Eight particles with anharmonic springs: the lowest level of each permutation symmetry

Eight particles of equal mass move in the three-dimensional continuum at zero total momentum, with H = Σpᵢ²/2m + Σv(rᵢⱼ) over 28 pairs and v(r) = r² + 0.1 r⁴. Units are ħ = m = 1. Functions of their positions are sorted by Young diagrams, from the symmetric [8] to the antisymmetric [1,1,1,1,1,1,1,1]. Bound the bottom E of the spectrum for each diagram with at most four rows. Which orderings follow?

Bounds and ranges are rounded outwards (lower ends down, upper ends up). Gaps come from the printed numbers.

Pairs. At zero total momentum H is the sum over pairs of ap² + v with a = 2/8 (Hall–Post), so an even pair is above that operator's lowest even level, and an odd pair above its lowest odd one. These are at least 1.583 and 2.688. On average, even pairs outnumber odd ones by the diagram's content, Σ(column − row).
Stars. H is also half the sum, over each choice of a central particle, of the others moving independently around it in ap² + v with a = 1/7 (Lévy-Leblond). They must fill its levels as if each column of the diagram were one kind of fermion. Let Fₙ be the sum of the lowest n states; labels such as 1p count the levels within a partial wave. A column of length n then contributes [(8 − n)Fₙ + nFₙ₋₁]/2. The lowest states are at or above 1.182 (1s) and 2.000 (1p ×3).
diagram | content | even, odd pairs | pairs: E ≥
[8] | 28 | 28, 0 | 44.32
[7,1] | 20 | 24, 4 | 48.74
[6,2] | 14 | 21, 7 | 52.05
[6,1,1] | 12 | 20, 8 | 53.16
[5,3] | 10 | 19, 9 | 54.26
[5,2,1] | 7 | 17.5, 10.5 | 55.92
[5,1,1,1] | 4 | 16, 12 | 57.58
[4,4] | 8 | 18, 10 | 55.37
[4,3,1] | 4 | 16, 12 | 57.58
[4,2,2] | 2 | 15, 13 | 58.68
[4,2,1,1] | 0 | 14, 14 | 59.79
[3,3,2] | 0 | 14, 14 | 59.79
[3,3,1,1] | −2 | 13, 15 | 60.89
[3,2,2,1] | −4 | 12, 16 | 62.00
[2,2,2,2] | −8 | 10, 18 | 64.21
Stars beat pairs for none of these; for [2,2,2,2] they give 4 F₄ + 4 F₃ ≥ 49.45.

Upper bounds come from one determinant for each column, a product that has exactly that symmetry because the columns fill nested sets of oscillator orbitals, the lowest being exp(−r²/2s), filled in the order x, y, z, xx, xy, xz, yy, …. With Q quanta, their internal kinetic energy is (Q + 10.5)/2s, and their potential energy is a sum of Talmi integrals Iₖ, the means of v in the densities r²ᵏ exp(−r²/2s). As v is convex in r², any tangent α + λr² lies below it, and that solvable problem bounds E from the same side (envelope theory). The gap to the best lower bound is relative to the trial state's kinetic energy.
diagram | Q | ⟨V⟩ | s | E ≤ | envelope: E ≥ | gap
[8] | 0 | 28I₀ | 0.226 | 44.36 | 43.47 | 0.17%
[7,1] | 1 | 24I₀ + 4I₁ | 0.224 | 48.79 | 47.75 | 0.19%
[6,2] | 2 | (83/4)I₀ + (13/2)I₁ + (3/4)I₂ | 0.223 | 53.25 | 52.06 | 4.2%
[6,1,1] | 2 | 20I₀ + 8I₁ | 0.223 | 53.22 | 52.06 | 0.21%
[5,3] | 3 | (73/4)I₀ + (15/2)I₁ + (9/4)I₂ | 0.221 | 57.73 | 56.39 | 4.4%
[5,2,1] | 3 | 17I₀ + 10I₁ + I₂ | 0.221 | 57.68 | 56.39 | 4.2%
[5,1,1,1] | 3 | 16I₀ + 12I₁ | 0.222 | 57.64 | 56.39 | 0.20%
[4,4] | 4 | (33/2)I₀ + 7I₁ + (9/2)I₂ | 0.22 | 62.24 | 60.74 | 4.6%
[4,3,1] | 4 | (59/4)I₀ + (21/2)I₁ + (11/4)I₂ | 0.22 | 62.17 | 60.74 | 4.3%
[4,2,2] | 4 | 14I₀ + 12I₁ + 2I₂ | 0.22 | 62.14 | 60.74 | 4.2%
[4,2,1,1] | 4 | (53/4)I₀ + (27/2)I₁ + (5/4)I₂ | 0.221 | 62.11 | 60.74 | 4.2%
[3,3,2] | 5 | 12I₀ + 12I₁ + 4I₂ | 0.219 | 66.64 | 65.11 | 4.3%
[3,3,1,1] | 5 | (45/4)I₀ + (27/2)I₁ + (13/4)I₂ | 0.219 | 66.61 | 65.11 | 4.2%
[3,2,2,1] | 5 | (21/2)I₀ + 15I₁ + (5/2)I₂ | 0.219 | 66.58 | 65.11 | 4.2%
[2,2,2,2] | 6 | (31/4)I₀ + (33/2)I₁ + (15/4)I₂ | 0.219 | 71.04 | 69.51 | 4.1%

What follows. The bounds order 92 of the 105 pairs of diagrams, through chains of these steps: [8] is below [7,1]; [7,1] is below [6,2] and [6,1,1]; [6,2] and [6,1,1] are below [5,3], [5,2,1] and [5,1,1,1]; [5,3], [5,2,1] and [5,1,1,1] are below [4,4], [4,3,1], [4,2,2] and [4,2,1,1]; [4,4], [4,3,1], [4,2,2] and [4,2,1,1] are below [3,3,2], [3,3,1,1] and [3,2,2,1]; [3,3,2], [3,3,1,1] and [3,2,2,1] are below [2,2,2,2]. Among them are [6,1,1] < [5,3], [6,1,1] < [4,4] and [5,2,1] < [4,4], where neither diagram comes from the other by moving boxes downwards. The step from [8] to [7,1] costs between 4.380 and 4.470.